Local energies for two electrons on a graph of six sites and twelve bonds

The bonds ⟨ij⟩ are 1–2, 1–3, 1–4, 1–5, 2–5, 2–6, 3–4, 3–5, 3–6, 4–5, 4–6, 5–6. An up and a down electron hop with amplitude −t, and have energy U on the same site and V on bonded sites. Enclose the lowest eigenvalue E₀ for
  (a) t = 3 on 1–2, 2–6, 3–5, 4–5, 2 on 1–3, 1–4, 3–6, 4–6 and 1 elsewhere; U = 3; V = −4
  (b) t = 2 on 1–2, 2–5, 2–6 and 1 elsewhere; U = 12; V = 2

Bounds are rounded outwards (lower ones down, upper ones up). Percentages come from the rounded numbers as printed.

(a) Let ψ depend on the particles' sites, in the order named. No off-diagonal element is positive, so by Perron–Frobenius some ground state is nonnegative and has every symmetry. Up to the site permutations (1 6) and (3 4), and exchanging the electrons, the amplitudes (with their weights) are ψ₁ on [1,1] (2), ψ₂ on [1,2] (4), ψ₃ on [1,3] (8), ψ₄ on [1,5] (4), ψ₅ on [1,6] (2), ψ₆ on [2,2] (1), ψ₇ on [2,3] (4), ψ₈ on [2,5] (2), ψ₉ on [3,3] (2), ψ₁₀ on [3,4] (2), ψ₁₁ on [3,5] (4), ψ₁₂ on [5,5] (1). The weight w counts the configurations that share an amplitude. H is symmetric for the squared norm Σ wψ², and ⟨H⟩ = Σ wψ(Hψ)/Σ wψ². On the amplitudes, H acts as
  (Hψ)₁ = 3ψ₁ − 6ψ₂ − 8ψ₃ − 2ψ₄
  (Hψ)₂ = −3ψ₁ − 4ψ₂ − ψ₄ − 3ψ₅ − 3ψ₆ − 4ψ₇ − ψ₈
  (Hψ)₃ = −2ψ₁ − 5ψ₃ − 3ψ₄ − 2ψ₅ − 3ψ₇ − 2ψ₉ − 2ψ₁₀ − ψ₁₁
  (Hψ)₄ = −ψ₁ − ψ₂ − 6ψ₃ − 4ψ₄ − ψ₅ − 3ψ₈ − 4ψ₁₁ − ψ₁₂
  (Hψ)₅ = −6ψ₂ − 8ψ₃ − 2ψ₄
  (Hψ)₆ = −12ψ₂ + 3ψ₆ − 2ψ₈
  (Hψ)₇ = −4ψ₂ − 6ψ₃ − ψ₇ − 3ψ₈ − ψ₁₁
  (Hψ)₈ = −2ψ₂ − 6ψ₄ − ψ₆ − 6ψ₇ − 4ψ₈ − ψ₁₂
  (Hψ)₉ = −8ψ₃ + 3ψ₉ − 2ψ₁₀ − 6ψ₁₁
  (Hψ)₁₀ = −8ψ₃ − 2ψ₉ − 4ψ₁₀ − 6ψ₁₁
  (Hψ)₁₁ = −2ψ₃ − 4ψ₄ − ψ₇ − 3ψ₉ − 3ψ₁₀ − 5ψ₁₁ − 3ψ₁₂
  (Hψ)₁₂ = −4ψ₄ − 2ψ₈ − 12ψ₁₁ + 3ψ₁₂
The row sums are −13, −19, −20, −21, −16, −11, −15, −20, −13, −20, −21, −15, so E₀ ≥ −21 (Gershgorin).

For any positive ψ, the lowest level is a weighted average of the entry-by-entry ratios Hψ/ψ, as the overlap of ψ with that nonnegative ground state shows. So the least ratio is a lower bound (Barta), while ⟨H⟩ is an upper bound. ψ = (4, 4, 5, 6, 4, 3, 4, 5, 4, 6, 6, 5) gives Hψ = (−64, −76, −97, −110, −76, −49, −71, −96, −76, −108, −113, −91), with ratios of about −16, −19, −19.4, −18.33, −19, −16.33, −17.75, −19.2, −19, −18, −18.83, −18.2. The least gives E₀ ≥ −97/5 = −19.4, and ⟨H⟩ = (−512 − 1216 − 3880 − 2640 − 608 − 147 − 1136 − 960 − 608 − 1296 − 2712 − 455)/(32 + 64 + 200 + 144 + 32 + 9 + 64 + 50 + 32 + 72 + 144 + 25) = −1155/62 ≤ −18.6290.

ψ = (10, 11, 14, 16, 12, 8, 11, 14, 11, 16, 16, 13) gives Hψ = (−180, −208, −265, −300, −210, −136, −197, −261, −207, −294, −303, −245), with ratios of about −18, −18.91, −18.93, −18.75, −17.5, −17, −17.91, −18.64, −18.82, −18.375, −18.94, −18.85. The least gives E₀ ≥ −303/16 = −18.9375, and ⟨H⟩ = (−3600 − 9152 − 29680 − 19200 − 5040 − 1088 − 8668 − 7308 − 4554 − 9408 − 19392 − 3185)/(200 + 484 + 1568 + 1024 + 288 + 64 + 484 + 392 + 242 + 512 + 1024 + 169) ≤ −18.6443.

Hence −18.9375 ≤ E₀ ≤ −18.6443, a gap of 2.0% of the trial energy's depth below the best unsymmetrized configuration (at −4). Numerically (uncertified) E₀ ≈ −18.6546, so the lower bound has 96% of the slack.

(b) Now
  (Hψ)₁ = 12ψ₁ − 4ψ₂ − 4ψ₃ − 2ψ₄
  (Hψ)₂ = −2ψ₁ + 2ψ₂ − 2ψ₄ − 2ψ₅ − 2ψ₆ − 2ψ₇ − ψ₈
  (Hψ)₃ = −ψ₁ + ψ₃ − ψ₄ − ψ₅ − 2ψ₇ − ψ₉ − ψ₁₀ − ψ₁₁
  (Hψ)₄ = −ψ₁ − 2ψ₂ − 2ψ₃ + 2ψ₄ − ψ₅ − 2ψ₈ − 2ψ₁₁ − ψ₁₂
  (Hψ)₅ = −4ψ₂ − 4ψ₃ − 2ψ₄
  (Hψ)₆ = −8ψ₂ + 12ψ₆ − 4ψ₈
  (Hψ)₇ = −2ψ₂ − 4ψ₃ − ψ₇ − ψ₈ − 2ψ₁₁
  (Hψ)₈ = −2ψ₂ − 4ψ₄ − 2ψ₆ − 2ψ₇ + 2ψ₈ − 2ψ₁₂
  (Hψ)₉ = −4ψ₃ + 12ψ₉ − 2ψ₁₀ − 2ψ₁₁
  (Hψ)₁₀ = −4ψ₃ − 2ψ₉ + 2ψ₁₀ − 2ψ₁₁
  (Hψ)₁₁ = −2ψ₃ − 2ψ₄ − 2ψ₇ − ψ₉ − ψ₁₀ + ψ₁₁ − ψ₁₂
  (Hψ)₁₂ = −4ψ₄ − 4ψ₈ − 4ψ₁₁ + 12ψ₁₂
The row sums are 2, −9, −7, −9, −10, 0, −10, −10, 4, −6, −8, 0, so E₀ ≥ −10.

ψ = (3, 6, 4, 5, 6, 4, 6, 6, 2, 3, 4, 3) gives Hψ = (−14, −42, −31, −42, −50, −24, −48, −46, −6, −22, −34, −24), with ratios of about −4.67, −7, −7.75, −8.4, −8.33, −6, −8, −7.67, −3, −7.33, −8.5, −8. The least gives E₀ ≥ −17/2 = −8.5, and ⟨H⟩ = (−84 − 1008 − 992 − 840 − 600 − 96 − 1152 − 552 − 24 − 132 − 544 − 72)/(18 + 144 + 128 + 100 + 72 + 16 + 144 + 72 + 8 + 18 + 64 + 9) = −6096/793 ≤ −7.6872.

ψ = (4, 8, 6, 8, 9, 5, 9, 9, 3, 5, 7, 5) gives Hψ = (−24, −63, −48, −62, −72, −40, −72, −68, −12, −34, −52, −36), with ratios of about −6, −7.875, −8, −7.75, −8, −8, −8, −7.56, −4, −6.8, −7.43, −7.2. The least gives E₀ ≥ −8, and ⟨H⟩ = (−192 − 2016 − 2304 − 1984 − 1296 − 200 − 2592 − 1224 − 72 − 340 − 1456 − 180)/(32 + 256 + 288 + 256 + 162 + 25 + 324 + 162 + 18 + 50 + 196 + 25) = −6928/897 ≤ −7.7235.

Hence −8 ≤ E₀ ≤ −7.7235, a gap of 3.6% of the trial energy's depth below the best unsymmetrized configuration (at 0). Numerically E₀ ≈ −7.7437, so the lower bound has 93% of the slack.